An electron and two charges in a hard ellipse

Let r₁ and r₂ be the distances from z = −0.25 and z = 0.25 on the axis. An electron is kept to r₁ + r₂ < 2.5, with ψ = 0 on the boundary and H = −½∇² − 1/r₁ − 2/r₂, in effective atomic units. Enclose E, the lowest level that is even in y, in the continuum (y, z) plane.

Bounds are rounded outwards (lower ones down, upper ones up), as are the least and greatest ratios before they are added. Gaps come from the printed numbers.

Removing the wall and merging the charges gives E ≥ −18.

With ξ, η = (r₁ ± r₂)/0.5 and ψ = f(ξ)g(η), 2r₁r₂(H − ε)ψ/ψ = α(ξ) + β(η), where
  αf = (1 − ξ²)f″ − ξf′ − (0.125εξ² + 1.5ξ)f,
  βg = (η² − 1)g″ + ηg′ + (0.125εη² − ½η)g.
For positive f and g that vanish at the wall, min α + min β ≥ 0 proves E ≥ ε, and max α + max β ≤ 0 proves E ≤ ε, since (H − ε)ψ/ψ then has one sign (Barta). Put ξ = 1 + 4t in f and η = 1 − 2t in g, with derivatives in t from now on. When a quotient's numerator and denominator are expanded in t^j(1 − t)^(n − j), it is a weighted mean of the ratios of their coefficients.

At ε = −13:
  αf = −(0.5t + t²)f″ − (0.25 + t)f′ + (0.125 + 7t + 26t²)f, and a finite α needs f″(1) = −(5/6)f′(1),
  f = (1 − t)(171 − 578t + 922t² − 842t³ + 459t⁴ − 139t⁵ + 19t⁶) = 171 − 749t + 1500t² − 1764t³ + 1301t⁴ − 598t⁵ + 158t⁶ − 19t⁷,
  α = (208.625 − 189t − 183.5t² − 2609t³ + 10117.125t⁴ − 14371.625t⁵ + 10032.375t⁶ − 3481t⁷ + 494t⁸)/(171 − 578t + 922t² − 842t³ + 459t⁴ − 139t⁵ + 19t⁶),
  with ratios 208.625/171 ≈ 1.220, 1480/790 ≈ 1.873, 4335/1664 ≈ 2.605, 4004/2128 ≈ 1.882, 2308.375/1819 ≈ 1.269, 1404.875/1063 ≈ 1.322, 650.25/416 ≈ 1.563, 137.375/101 ≈ 1.360, 18/12 ≈ 1.500.
  βg = −(t − t²)g″ − (0.5 − t)g′ − (2.125 − 7.5t + 6.5t²)g,
  g = 4 − 8t + 8t² − 4t³ + t⁴,
  β = (−4.5 + 15t − 41t² + 70.5t³ − 68.125t⁴ + 33.5t⁵ − 6.5t⁶)/(4 − 8t + 8t² − 4t³ + t⁴),
  with ratios −4.5/4 ≈ −1.125, −12/16 ≈ −0.750, −33.5/28 ≈ −1.196, −33.5/28 ≈ −1.196, −20.125/17 ≈ −1.184, −7.25/6 ≈ −1.208, −1.125/1 ≈ −1.125.
Since 1.22 − 1.21 > 0, E ≥ −13.

At ε = −8:
  αf = −(½t + t²)f″ − (0.25 + t)f′ − (0.5 − 2t − 16t²)f,
  f = (1 − t)(76 − 196t + 265t² − 219t³ + 118t⁴ − 38t⁵ + 6t⁶) = 76 − 272t + 461t² − 484t³ + 337t⁴ − 156t⁵ + 44t⁶ − 6t⁷,
  α = (30 − 101.5t + 311t² − 880t³ + 1722.5t⁴ − 2095.5t⁵ + 1515t⁶ − 596t⁷ + 96t⁸)/(76 − 196t + 265t² − 219t³ + 118t⁴ − 38t⁵ + 6t⁶),
  with ratios 30/76 ≈ 0.395, 138.5/412 ≈ 0.336, 440.5/1021 ≈ 0.431, 534.5/1511 ≈ 0.354, 535/1458 ≈ 0.367, 342/940 ≈ 0.364, 137/397 ≈ 0.345, 33/101 ≈ 0.327, 1.5/12 ≈ 0.125.
  βg = −(t − t²)g″ − (0.5 − t)g′ − (1.5 − 5t + 4t²)g,
  g = 3 − 5t + 4t² − t³,
  β = (−2 + 5.5t − 19.5t² + 32.5t³ − 21t⁴ + 4t⁵)/(3 − 5t + 4t² − t³),
  with ratios −2/3 ≈ −0.667, −4.5/10 ≈ −0.450, −17.5/14 ≈ −1.250, −13/11 ≈ −1.182, −2.5/5 ≈ −0.500, −0.5/1 ≈ −0.500.
Since 0.44 − 0.45 < 0, E ≤ −8.

Polynomials fitted to flatten α and β do better, and are checked exactly. Numerical solutions guide the fits and each ε. The ranges are taken at ε ≈ E, and gaps are relative to the free level's binding 8 for charge 2. Degrees 2, 3 and 4 gave no enclosure.
degree | range of α | range of β | lower | upper | relative gap | seconds
6 | 0.17 | 3.2e-4 | −11.5 | −9.5 | 0.25 | 0.2
8 | 0.0012 | 2.2e-6 | −10.414 | −10.403 | 0.0014 | 0.2
11 | 1.6e-4 | 5.7e-10 | −10.4094 | −10.4078 | 2.0e-4 | 0.2
15 | 8.7e-7 | 6.3e-15 | −10.4086019 | −10.4085941 | 9.8e-7 | 0.3
α and β approach the separation constants 0.8693 and −0.8693 (uncertified).

Varying the wall's ξ:
wall's ξ | lower | upper
3.8 | −10.2589 | −10.2588
5 | −10.4087 | −10.4085
6.6 | −10.4239 | −10.4232
8.2 | −10.4266 | −10.4216